Magnetization steps of spins 1/2 on a polyhedron of 4 quadrilaterals and 8 pentagons

All 18 sites have spin s = 1/2. H = Σ J Sᵢ·Sⱼ over 28 bonds:
J = 1 on the path 1–2–…–18, 1–7, 1–15, 2–16, 3–6, 4–17, 5–9, 7–13, 8–11, 10–17, 12–18, 14–18
Bound the lowest energy E(S) of each total spin. With M the total Sᶻ, which M are provably the ground state's in H − hM?

Bounds on E(S) are rounded outwards (lower ones down, upper ones up). Gaps, steps and percentages come from the printed numbers.

The polarized state has E(9) = 28×0.25 = 7. A magnon Σ uᵢS⁻ᵢ lowers this by ε if εuᵢ = Σⱼ J sⱼ(uᵢ − uⱼ). Here Σⱼ J sⱼ is 1.5 on {1…6,8…16,18} and 2 on {7,17}, which leads to ε(ε − 1)(ε − 3/2)⁶(ε − 2)(ε − 3)(ε² − 3ε + 1)²(ε² − (7/2)ε + 2)² = 0. The largest ε is 3. Magnons are bosons whose hard cores and SᶻSᶻ repulsion (J > 0) only raise the energy, so E(9 − k) ≥ 7 − 3k, and ε is the saturation field. A mode with this ε has u = 2 on {1,4,6,8,10,13,16,18}, −1 on {2,3,5,9,11,12,14,15} and −4 on {7,17}.

For S = 2, split H − 0.8M into solvable pieces and their symmetry images, whose minima add up to a lower bound. S(A) sums the spins on the sites A, and a ⊗ b → c gives the sizes of two spins and of their sum. M′ is a piece's own M:
  0.2 S₁·S₇ − 0.2M′ is least at 1/2 ⊗ 1/2 → 0: 0.2×(−0.75) − 0.2×0 = −0.15; likewise S₄·S₁₇, S₆·S₇, S₇·S₈, S₇·S₁₃, S₁₀·S₁₇, S₁₆·S₁₇ and S₁₇·S₁₈
  0.2 S₂·S₃ − 0.2M′ is least at 1/2 ⊗ 1/2 → 0: 0.2×(−0.75) − 0.2×0 = −0.15; likewise S₅·S₉, S₁₁·S₁₂ and S₁₄·S₁₅
  0.4 S₂·S(1,3,16) is least at 1/2 ⊗ 3/2 → 1: 0.4×(−1.25) = −0.5 [8 images]
  0.8 S₇·S(1,6,8,13) is least at 1/2 ⊗ 2 → 3/2: 0.8×(−1.5) = −1.2; likewise S₁₇·S(4,10,16,18)
  0.6 S(1,16)·S(2,15) − 0.6M′ is least at 1 ⊗ 1 → 0: 0.6×(−2) − 0.6×0 = −1.2; likewise S(3,5)·S(4,6), S(8,10)·S(9,11) and S(12,14)·S(13,18)
Bonds in several pieces get their full J: 0.6 + 0.4 = 1 on 1–2; 0.8 + 0.2 = 1 on 1–7; 2×0.4 + 0.2 = 1 on 2–3 (and bonds equivalent by symmetry). The pieces' fields total 0.6 + 0.2 = 0.8 on 1…6, 8…16, 18; 4×0.2 = 0.8 on 7, 17. The sum is −8×0.15 − 4×0.15 − 8×0.5 − 2×1.2 − 4×1.2 = −13, so at M = S, E(S) ≥ −13 + 0.8S.

A moment bound minimizes ⟨H⟩ requiring only ⟨O†O⟩ ≥ 0 for spin polynomials O of a given degree (at degree 3, scalars and vectors on connected sites), and that S² acts as S(S+1) in the moments used. From degree 2 it also uses two facts about a sector's lowest state: ⟨[H, Sᵢ·Sⱼ×Sₖ]⟩ = 0, and ⟨[O, [H, O]]⟩ ≥ 0 for O = Σ c Sᵢ·Sⱼ. At S = 2 the sizes are 19 (<0.1 s), 691 (3 s) and 1811 (7 s) moments. Certified bounds on E(S), with the pieces retuned for each S:
S | multiplets | magnons ≥ | pieces ≥ | degree 1 ≥ | degree 2 ≥ | degree 3 ≥ | trial ≤
8 | 17 | 4.000 | 3.750 | −6.188 | 3.989 | 3.999 | 4.000
7 | 135 | 1.000 | 0.500 | −8.711 | 0.983 | 1.123 | 1.163
6 | 663 | −2.000 | −2.750 | −10.918 | −1.739 | −1.484 | −1.238
5 | 2244 | −5.000 | −5.834 | −12.810 | −4.155 | −3.892 | −3.499
4 | 5508 | −8.000 | −8.667 | −14.386 | −6.155 | −5.933 | −5.552
3 | 9996 | −11.000 | −10.600 | −15.647 | −7.715 | −7.519 | −7.069
2 | 13,260 | −14.000 | −11.400 | −16.593 | −8.849 | −8.655 | −8.182
1 | 11,934 | −17.000 | −11.500 | −17.224 | −9.528 | −9.350 | −9.258
0 | 4862 | −20.000 | −11.500 | −17.424 | −9.719 | −9.460 | −9.293

Relative to the spectrum's width, about 7 + 9.293 = 16.293, the worst gaps to the trial energies are 66% for magnons (at S = 0), 22% for pieces (at S = 3), 63% for degree 1 (at S = 8), 4.1% for degree 2 (at S = 2) and 2.9% for degree 3 (at S = 2).

M = S is lowest wherever its trial energy − hS is below the lower bound − hS′ of every other spin S′. That proves these steps below saturation:
  M = 1 between h = −9.258 + 9.46 = 0.202 and −8.655 + 9.258 = 0.603
  M = 7 between h = 1.163 + 1.484 = 2.647 and 4 − 1.163 = 2.837
  M = 8 between h = 4 − 1.123 = 2.877 and 7 − 4 = 3
The widest of these, at 1/9 of the full M, spans 13% of the saturation field. The table leaves M = 0, 2, 3, 4, 5 and 6 undecided.